Exactly solvable pieces for the mixed-spin (1, 3/2) Heisenberg model on the Lieb lattice

Spins 1 (A sites) and 3/2 (B sites) sit on the infinite Lieb lattice (a square lattice with an extra site on every bond). Its 2D cell has three sites (A, B1, B2), and B1(0,1) is B1 shifted by (0,1) cells. Each cell's four bonds are equivalent, with J = 1: A–B1, A–B1(0,1), A–B2, A–B2(1,0).
H = Σ J Sᵢ·Sⱼ counts each bond once, with ħ = 1. Bound the ground-state energy per site, e.

Decimal bounds are rounded outwards (lower ones down, upper ones up). Gaps and percentages come from the printed numbers.

Let c be the mean of ⟨S·S⟩ over the bonds. There are 4/3 bonds per site, so e = (4/3)c. An operator inequality on a small piece, averaged over its symmetry copies, constrains c in any state. Minimizing e under such constraints gives a lower bound. A piece's sites are numbered as listed, and a sum of spins shares its letter with its quantum number.

Single bonds allow −5/2 ≤ c ≤ 3/2 for spins 1 and 3/2, so e ≥ −10/3, with the optimum c = −5/2.

Stars.
(a) On the four-arm star {A, B1, B2, B1(0,1), B2(1,0)}, K = S₂+S₃+S₄+S₅ and T = S₁+K give S₁·K = (1/2)T(T+1) − (1/2)K(K+1) − 1, with minimum −7 at (K, T) = (6, 5) (next −6 at (5, 4), then −5 at (4, 3)). Its four bonds give 4c ≥ −7, which the last optimum's −10 violates.
By (a), e = (1/3)(4c) ≥ −7/3, now at c = −7/4.

Trial states give upper bounds.
Put B1 and B2 down and A up in every cell. Then 4 of 4 bonds are antiparallel, so c = −3/2 and e ≤ −2.
On each antiparallel bond, with i up and j down, now apply exp(−2iθ SˣᵢSʸⱼ), and write s = sin θ, u = cos θ. These gates commute, and a partner of spin S shortens a site's mean spin by u^(2S). Summing 2S over a site's partners gives m = 12 (A) and 4 (B1, B2). With g = uᵐ⁻¹, a gated bond's ⟨S·S⟩ is multiplied by gᵢgⱼ + s(gᵢ + gⱼ):
  c = −(3/2)u¹⁴ − (3/2)su³ − (3/2)su¹¹
At s = 0.13, c ≈ −1.6989 and e ≤ −2.2652.

Each row keeps the pieces above it, except in the last column. Gaps run from the exact fractions above to the −2.2652 of the gated state, relative to its magnitude.
pieces added | inequalities kept for these pieces (the strongest for each left side) | e ≥ | gap | e ≥ from these and single bonds
single bonds | 2 | −3.3334 | 47% | −3.3334
stars | 1 | −2.3334 | 3.0% | −2.3334

So −2.3334 ≤ e ≤ −2.2652.